Casimir bounds for Fe₇ as a sulfide-bridged vertex-sharing double cubane

Sites 1…5, 7 are Fe³⁺ (s = 5/2); site 6 is Fe²⁺ (s = 2). H = Σ J Sᵢ·Sⱼ over 12 bonds (model values, cm⁻¹):
J = 300 on 1–2, 1–3, 1–4, 2–3, 2–4, 3–4, 4–5, 4–7, 5–7
J = 150 on 4–6, 5–6, 6–7
Bound E₀, the lowest of its 233,280 energies, by splitting H into solvable pieces.

Bounds are rounded outwards (lower ones down, upper ones up). Gaps, the slack and its shares come from the printed numbers.

If H is a sum of pieces, E₀ is at least the sum of their lowest eigenvalues. S(A) sums the spins on the sites A, so S(A)² = Σ s(s+1) + 2Σ Sᵢ·Sⱼ. Two such spins of sizes a and b, coupled to c (written a ⊗ b → c), have S(A)·S(B) = [c(c+1) − a(a+1) − b(b+1)]/2. Images are under the 12 symmetries generated by (5 7), (2 3) and (1 2).

Minimizing each bond, E₀ ≥ −9×300×(5/2)×(5/2 + 1) − 3×150×2×(5/2 + 1) = −26775. That would need S₄·S(1,2,3,5,6,7) = −5×8.75 − 7 = −50.75, below its minimum −38.75.

A star is a site with some of its neighbours. A linear program shares the couplings among stars:
  150 S₄·S(1,2,3,5,6,7) ≥ −150×(5/2)×(29/2 + 1) = −5812.5
  150 S₁·S(2,3,4) ≥ −150×(5/2)×(15/2 + 1) = −3187.5; likewise S₂·S(1,3,4) and S₃·S(1,2,4)
  150 S₅·S(4,6,7) ≥ −150×(5/2)×(7 + 1) = −3000; likewise S₇·S(4,5,6)
Pairs in several pieces get their full J: 2×150 = 300 on 1–2, 1–4, 4–5, 5–7 (and pairs equivalent by symmetry). So E₀ ≥ −5812.5 − 3×3187.5 − 2×3000 = −21375. No weights do better: ⟨Sᵢ·Sⱼ⟩ = −85/12 on 1–2, 1–3, 1–4, 2–3, 2–4, 3–4; −6.25 on 4–5, 4–7; −5 on 4–6; −6 on 5–6, 6–7; −7.75 on 5–7 obeys all such inequalities at this energy. But it makes S(1,2,3,4)² = 35 + 2×(−6×85/12) = −50, below its minimum 0.

Adding triangles and tetrahedra:
  150 S(1,2,3,4)² ≥ 0
  75 S(4,5,6,7)² ≥ 75×(1/2)×(3/2) = 56.25
  75 S(4,5,7)² ≥ 75×(1/2)×(3/2) = 56.25
Pairs in several pieces get their full J: 2×150 = 300 on 4–5, 5–7. Subtract the squares' s(s+1) terms, 1050×8.75 + 75×6 = 9637.5. So E₀ ≥ 56.25 + 56.25 − 9637.5 = −9525. Bicliques such as S(1,2)·S(3,4) gain nothing.

S(A)², S(B)² and S(A)·S(B) commute, so mixed pieces are solvable too, bonded or not:
  150 S₄·S(1,2,3,5,6,7) + 39 S(1,2,3,5,6,7)² is least at 5/2 ⊗ 9/2 → 2: 150×(−13.75) + 39×24.75 = −1097.25
  −78 S(1,2,3)·S(5,6,7) + 33 S(1,2,3)² + 36 S(5,6,7)² is least at 15/2 ⊗ 7 → 29/2: −78×52.5 + 33×63.75 + 36×56 = 24.75
  150 S₄·S(1,2,3,5,7) + 41.5 S(1,2,3,5,7)² is least at 5/2 ⊗ 9/2 → 2: 150×(−13.75) + 41.5×24.75 = −1035.375
  −83 S(5,7)·S(1,2,3) + 33.5 S(5,7)² + 36.5 S(1,2,3)² is least at 5 ⊗ 11/2 → 21/2: −83×27.5 + 33.5×30 + 36.5×35.75 = 27.375
Pairs in several pieces get their full J: 83 + 78 + 73 + 66 = 300 on 1–2; 2×150 = 300 on 1–4, 4–5; 83 + 78 − 78 − 83 = 0 on 1–5; 78 − 78 = 0 on 1–6; 78 + 72 = 150 on 5–6; 83 + 78 + 72 + 67 = 300 on 5–7. Subtract the squares' s(s+1) terms, 750×8.75 + 75×6 = 7012.5. So E₀ ≥ −1097.25 + 24.75 − 1035.375 + 27.375 − 7012.5 = −9093.

Any state's mean energy bounds E₀ from above. A collinear state with 2, 4, 5 down frustrates 1–3, 2–4, 4–5, 6–7 and gives −6×1875 − 2×750 + 750 + 3×1875 = −6375. In a coupled state Sᵢ acts as gᵢS(A) (projection theorem), with g = 1 at first. Joining A to B adds the energy K times the product S(A)·S(B), where K = Σ J gᵢgⱼ over the bonds between them:
  Align S(4,6) to 9/2: g = 4/9 for s = 2 and 5/9 for s = 5/2, inner bonds 150×5 = 750.
  S₁ with S₃, 5/2 ⊗ 5/2 → 1: product (2 − 8.75 − 8.75)/2 = −7.75, K = 300, energy −2325; g scales by 1/2 and 1/2.
  S₅ with S₇, 5/2 ⊗ 5/2 → 3: product (12 − 8.75 − 8.75)/2 = −2.75, K = 300, energy −825; g scales by 1/2 and 1/2.
  S(1,3) with S₂, 1 ⊗ 5/2 → 3/2: product (3.75 − 2 − 8.75)/2 = −3.5, K = 2×300×(1/2) = 300, energy −1050; g scales by (2 − 3.5)/3.75 = −2/5 and 7/5.
  S(1,2,3) with S(5,7), 3/2 ⊗ 3 → 9/2: product (24.75 − 3.75 − 12)/2 = 4.5, K = 0, energy 0; g scales by (3.75 + 4.5)/24.75 = 1/3 and 2/3.
  S(1,2,3,5,7) with S(4,6), 9/2 ⊗ 9/2 → 0: product (0 − 24.75 − 24.75)/2 = −24.75, K = 2×300×(−1/15)×(5/9) + 300×(7/15)×(5/9) + 2×300×(1/3)×(5/9) + 2×150×(1/3)×(4/9) = 1900/9, energy −5225.
So E₀ ≤ 750 − 2325 − 825 − 1050 − 5225 = −8675, with S = 0.

method | certified E₀ | relative gap to −8705.8
12 bonds | ≥ −26775.0 | 208%
+ 81 stars | ≥ −21375.0 | 146%
+ 10 triangles and tetrahedra | ≥ −9525.0 | 9.4%
+ 6 bicliques | ≥ −9525.0 | 9.4%
4 pieces as above | ≥ −9093.0 | 4.4%
best mixed pieces found (0.1 s) | ≥ −9091.3 | 4.4%
SDP, ⟨O†O⟩ ≥ 0 for O linear in the spins (8 moments, <0.1 s) | ≥ −9412.6 | 8.1%
SDP, O quadratic (61 moments, <0.1 s) | ≥ −8772.1 | 0.76%
collinear | ≤ −6375.0 | 27%
coupled | ≤ −8675.0 | 0.35%
matrix-product state (11 multiplets kept, S = 0, 1 s) | ≤ −8705.8 | 0

Uncertified ⟨Sᵢ·Sⱼ⟩, averaged over images, in the matrix-product state (coupled state in brackets): −3.75 (−3.75) on 1–2, −1.64 (−1.53) on 1–4, −4.34 (−4.58) on 4–5, 4.86 (5.00) on 4–6, −3.84 (−3.67) on 5–6, −2.75 (−2.75) on 5–7. The last split's slack, −8705.8 + 9093 = 387.2, divides among its pieces by how far their means in that state (from unrounded correlations) exceed their minima:
piece | mean | minimum | share with images
−83 S(5,7)·S(1,2,3) + 33.5 S(5,7)² + 36.5 S(1,2,3)² | 177 | 27.375 | 39%
150 S₄·S(1,2,3,5,6,7) + 39 S(1,2,3,5,6,7)² | −971 | −1097.25 | 33%
−78 S(1,2,3)·S(5,6,7) + 33 S(1,2,3)² + 36 S(5,6,7)² | 127 | 24.75 | 26%
150 S₄·S(1,2,3,5,7) + 41.5 S(1,2,3,5,7)² | −1026.0 | −1035.375 | 2%